Particular solutions in a notched heptagon

The vertices are A(0, 0), B(6, 0), C(6, 4), D(4, 5), E(3, 5), F(3, 3) and G(0, 3), anticlockwise. Enclose the lowest eigenvalues of the continuum −∇² with hard walls.

Bounds are rounded outwards (lower ones down, upper ones up), and the relative error ε is rounded up.

In polar coordinates about a corner, with θ = 0 on the next side and continuous across the polygon, write [ν] = J_ν(1.06r) sin νθ. If ν is a multiple of 180°/angle, this vanishes on both adjacent sides. The sum u of the terms below solves −∇²u = 1.06²u exactly, and is fitted to be small on the walls. Every fit starts from an accurate finite-element estimate of the level.

corner | angle | terms | r, θ at (4, 2) | value there
A | 90° | −0.46[2] + 0.15[4] | 4.472, 26.6° | 0.003
B | 90° | 0.58[2] + 1.43[4] | 2.828, 45.0° | 0.282
C | 116.57° | 1.56[1.544] − 1.65[3.088] | 2.828, 71.6° | 1.021
D | 153.43° | −1.39[1.173] + 3.49[2.346] + 1.84[3.519] | 3.000, 90.0° | −1.584
E | 90° | 1.07[2] − 3.48[4] | 3.162, 18.4° | −0.304
F | 270° | 1.48[2/3] + 0.4[4/3] − 2.24[2] + 0.2[8/3] + 1.24[10/3] | 1.414, 135.0° | 1.507
G | 90° | 0.63[2] | 4.123, 76.0° | 0.077

side | u at its midpoint, corner by corner | proved bound on its size along the side
AB | 0.187 − 0.239 − 0.113 + 0.138 = −0.027 | 0.029
BC | 0.120 − 0.942 + 0.234 + 0.661 − 0.062 = 0.011 | 0.021
CD | 0.136 + 0.443 + 0.332 − 0.943 + 0.044 = 0.012 | 0.035
DE | 0.105 + 0.397 − 0.010 − 0.290 − 0.157 = 0.045 | 0.046
EF | −0.0080 + 0.2767 − 0.0647 − 0.0253 − 0.1792 = −0.0005 | 0.022
FG | −0.1967 − 0.4877 − 0.7162 + 1.7079 − 0.3099 = −0.0026 | 0.0100
GA | −0.397 − 0.271 + 0.646 + 0.313 − 0.281 = 0.010 | 0.021

On the disc of radius 1.4 about (4, 2), the angular mean of u is 1.002 J₀(1.06r), whose square integrates to 1.002²π×1.4²(J₀² + J₁²), with J₀ = 0.521 and J₁ = 0.556 at the rim. So ‖u‖ ≥ 1.89. Then ε = (wall maximum)√area/‖u‖ ≤ 0.046√23/1.89 ≤ 0.12, and Moler–Payne puts a level between 1.06²/(1 ± ε), in [1.00, 1.28]. It is λ₁, since finite elements prove λ₂ ≥ 1.86. Longer sums, with the wavenumber refitted, give:

terms | relative error ε | lower | upper | time
24 | 0.0069 | 1.112 | 1.128 | 0.2 s
32 | 0.00028 | 1.11985 | 1.12049 | 0.2 s
40 | 3.9×10⁻⁵ | 1.120128 | 1.120217 | 0.5 s
48 | 7.7×10⁻⁶ | 1.120163 | 1.120181 | 0.7 s

With one corner left out and all 40 terms placed at the others, ε is 0.76 without F (ν = 2/3), 0.0079 without C (ν = 1.544), 0.0072 without D (ν = 1.173), 5.4×10⁻⁵ without E (ν = 2), 4.6×10⁻⁵ without A (ν = 2), 4.1×10⁻⁵ without B (ν = 2) and 3.6×10⁻⁵ without G (ν = 2).

Higher levels are enclosed in the same way, and numbered by finite-element bounds on their neighbours.

level | the one before ≤ | the next ≥ | ε, 48 terms | enclosure
2 | 1.13 | 2.71 | 6.3×10⁻⁶ | 1.877831 to 1.877855
3 | 1.88 | 3.40 | 2.4×10⁻⁵ | 2.74290 to 2.74304
4 | 2.75 | 4.45 | 1.4×10⁻⁵ | 3.458882 to 3.458980